The one-dimensional soft-Coulomb model of H₂

Two electrons on a continuous line repel by w(r) = 1/√(r² + 0.5625), in atomic units. Fixed nuclei of charges 1 and 1 at x = −2 and 2 attract each with v(x) = −1/√((x + 2)² + 0.5625) − 1/√((x − 2)² + 0.5625). E is the lowest singlet, and E′ the second singlet. Nuclear repulsion is not included.

Bounds, including those on v, orbital energies and Onsager's cost, are rounded outwards (lower ones down, upper ones up). Gaps come from the printed numbers.

Cutting the line at ±14 with Neumann conditions can only lower E, and v ≥ −0.146 outside. With one or two electrons out there, their repulsion dropped and the rest bounded as below, the energy is at least −1.163 − 0.146 = −1.309 or −2 × 0.146 = −0.292. So a lower bound for |x| < 14 holds on the whole line, up to −1.309.

At the nuclei, v(2) = −1/√16.5625 − 4/3 = −1.579. Inside the cuts, orbitals 1 to 5 have energies of at least −1.163, −1.055, −0.580, −0.384, −0.263. Dropping w gives E ≥ −2 × 1.163 = −2.326.

Onsager: w is positive definite, so the two electrons with countercharges 0.7 and 0.7 at −2 and 2 have energy ≥ 0, self-terms included. In place of their repulsion, v becomes −0.3/√((x + 2)² + 0.5625) − 0.3/√((x − 2)² + 0.5625), at a cost of ½(2 + 0.7² + 0.7²)w(0) + 0.49w(4) ≤ 2.108. The new levels inside the cuts give E ≥ −2 × 0.315 − 2.108 = −2.738, worse than dropping w.

A preliminary trial state gives E ≤ −1.94. Bazley's inequality w ≥ P[P(w + c)⁻¹P]⁻¹P − c holds for any projection P and shift c > 0. If P keeps the orbital products with energy under the cutoff −1.94 + c, all others stay at or above −1.94, and a finite matrix gives the bound. For the orbitals (1,1) alone, ⟨w⟩ ≈ 0.610 would become 1/1.275 − 0.3 ≈ 0.484 at c = 0.3. The cutoff −1.64 keeps (1,1), (1,2), (1,3) and (2,2), where 1/(w + 0.3) ≈ [[1.275, 0, −0.177, −0.396], [0, 0.941, 0, 0], [−0.177, 0, 1.335, 0.251], [−0.396, 0, 0.251, 1.363]]. From unrounded entries and orbital energies, H becomes [[−1.756, 0, 0.071, 0.239], [0, −1.454, 0, 0], [0.071, 0, −1.260, −0.123], [0.239, 0, −0.123, −1.584]], which gives −1.949. The best trial state's main configurations in the first eight orbitals have these uncertified weights.
orbitals | energy | in that matrix's lowest state | in the best trial state
(1,1) | −2 × 1.163 = −2.326 | 0.6265 | 0.6220
(2,2) | −2 × 1.055 = −2.110 | 0.3391 | 0.3422
(1,3) | −1.163 − 0.580 = −1.743 | 0.0343 | 0.0349
(1,5) | −1.163 − 0.263 = −1.426 | left out | 0.0003
(3,3) | −2 × 0.580 = −1.160 | left out | 0.0003
(2,4) | −1.055 − 0.384 = −1.439 | left out | 0.0002
all others | – | 0.0001 | 0.0001

Rayleigh–Ritz with walls at ±14 gives upper bounds, and gaps are relative to w's effect, 0.378.
c | cutoff | Neumann states | lower | upper | gap | time
0.3 | −1.64 | 4 | −1.9482 | −1.9462 | 0.53% | 40 ms
0.7 | −1.24 | 13 | −1.94770 | −1.94696 | 0.20% | 40 ms
1.5 | −0.44 | 42 | −1.947578 | −1.947490 | 0.023% | 50 ms
3 | 1.06 | 145 | −1.947554 | −1.947532 | 0.0058% | 70 ms
7 | 5.06 | 406 | −1.9475478 | −1.9475449 | 0.00077% | 0.22 s
With fewer states, Neumann cuts at ±4 give −2.022 inside and −1.818 outside, and walls there give −1.868. Neumann cuts at ±6 give −1.949 inside and −1.534 outside, and walls there give −1.946. Altogether −1.9475478 ≤ E ≤ −1.9475449.

The same method encloses the other state.
state | bound without w (inside the cuts) | main orbitals and weight | lower | upper | minus E
second singlet | −2.218 | (1,2), 65% | −1.4984641 | −1.4984607 | [0.4490808, 0.4490871]

Moving the two nuclei gives:
distance | nuclear repulsion | that plus E | E′ − E
3 | w(3) = 0.3234 | [−1.72818, −1.72816] | [0.42275, 0.42280]
3.5 | w(3.5) = 0.2794 | [−1.70992, −1.70991] | [0.43119, 0.43123]
4 | w(4) = 0.24571805 | [−1.7018298, −1.7018268] | [0.4490808, 0.4490871]
4.5 | w(4.5) = 0.2192 | [−1.69883, −1.69882] | [0.46933, 0.46939]
5.5 | w(5.5) = 0.1802 | [−1.69781, −1.69780] | [0.50374, 0.50379]
The total rises at each step outwards.